Two qubits with XY exchange, and one mode with transverse coupling

With Pauli matrices X, Y, Z and an untruncated oscillator a, in units of a's quantum,
H = 1.5(Z₁ + Z₂) − 0.25(X₁X₂ + Y₁Y₂) + a†a + 0.4(X₁ + X₂)(a + a†).
Bound the ground energy E from below, by sums of squares and by constraints on the ground state's moments.

Bounds are rounded outwards (lower ones down, upper ones up). Gaps and percentages come from the printed numbers.

H is real and commutes with Z₁Z₂(−1)^(a†a) and the relabelling (2 → 1, 1 → 2). A Ritz state with up to 8 quanta gives E ≤ −3.10261732, which is S ≈ 0.103 below the uncoupled level at −3.000. Dropping the square A†A with A = 0.4(X₁ + X₂) + a leaves −0.32 + 1.5(Z₁ + Z₂) − 0.57X₁X₂ − 0.25Y₁Y₂, so E ≥ −3.3371, a gap of 2.3 S.

Any other squares A†A may be dropped too, if what remains acts on the qubits alone. Letting A combine a, a† and qubit operators of the same symmetry gives −3.1050, closing 99% of that gap. Further terms in A, the best pair first, with the runners-up in brackets:
X₁X₂a and X₁X₂a†: −3.102687, 99.97% closed (in their place, the pair with Z₁Z₂a would reach about −3.102825 and that with Y₁Y₂a −3.102978).

Pruned and rounded, such a certificate is H = R + Σ Qᵢⱼvᵢ†vⱼ, with Q positive semidefinite and given by its lower triangle:
v = (X₁ + X₂, i(Y₁ + Y₂), a, a†),
Q = [0.335; −0.309, 0.299; 0.262, −0.142, 0.926; 0.138, −0.142, 0, 0.074].
Expanding reproduces H's terms with oscillators, here up to adjoints and relabelling:
X₁a: 0.262 + 0.138 = 0.4
a†a: 0.926 + 0.074 = 1
iY₁a: 0.142 − 0.142 = 0
What remains is R = −1.342 + 0.882(Z₁ + Z₂) − 0.92X₁X₂ − 0.848Y₁Y₂, whose lowest eigenvalue gives E ≥ −3.11. This short version closes 97% of the first gap.

Allowing every A that is linear in the oscillator is the same as minimizing ⟨H⟩ over moments of degree 2 with all ⟨A†A⟩ ≥ 0, and gives −3.1026213. An eigenstate also has ⟨[H, O]⟩ = 0.
A ground state has ⟨O†[H, O]⟩ ≥ 0 as well, since O cannot lower its energy. One case limits the fourth moment:
O = a²: ⟨0.8(X₁a†²a + X₂a†²a) + 2a†²a²⟩ ≤ 0.

In the table O runs over the products whose commutator fits the degree, and ⟨Oᵢ†[H, Oⱼ]⟩ is a positive matrix. A row keeps the bound from a subset of its constraints if that came out higher.
constraints | moments | lower bound | gap/S | time
degree 2: squares | 19 | −3.1026213 | 3.9e-5 | 10 ms
and [H, O] | 19 | −3.1026190 | 1.6e-5 | 20 ms
and O†[H, O] | 19 | −3.1026190* | 1.6e-5 | 40 ms
degree 4: squares alone | 44 | −3.1026213 | 3.9e-5 | 20 ms
and O†[H, O] for O = a² | 44 | −3.10261782 | 4.9e-6 | 20 ms
and [H, O] | 44 | −3.10261758 | 2.5e-6 | 20 ms
and O†[H, O] | 44 | −3.10261733* | 9.7e-8 | 40 ms
*Proved, but the solver was too inaccurate to tell whether these constraints give more.
Squares of degree 4 alone gain nothing, as their quartic terms cannot cancel. The solver's residuals are bounded with the ground state's ‖aᵏψ‖ ≤ 0.8ᵏ, which follows from taking those powers for O. Maximizing ⟨H⟩ under the last row's constraints gives E ≤ −3.1026173 with no trial state.

With ⟨H⟩ held below the Ritz bound, the sixth row encloses these moments of the equal mixture of ground states:
moment | first row's optimum (uncertified) | proved
⟨Z₁⟩ | −0.967 | [−0.9667, −0.9666]
⟨X₁X₂⟩ | 0.067 | [0.0673, 0.0674]
⟨Y₁Y₂⟩ | −0.003 | [−0.0034, −0.0033]
⟨X₁a⟩ | −0.145 | [−0.1449, −0.1448]
⟨a²⟩ | 0.116 | [0.1158, 0.1159]
⟨a†a⟩ | 0.045 | [0.0452, 0.0453]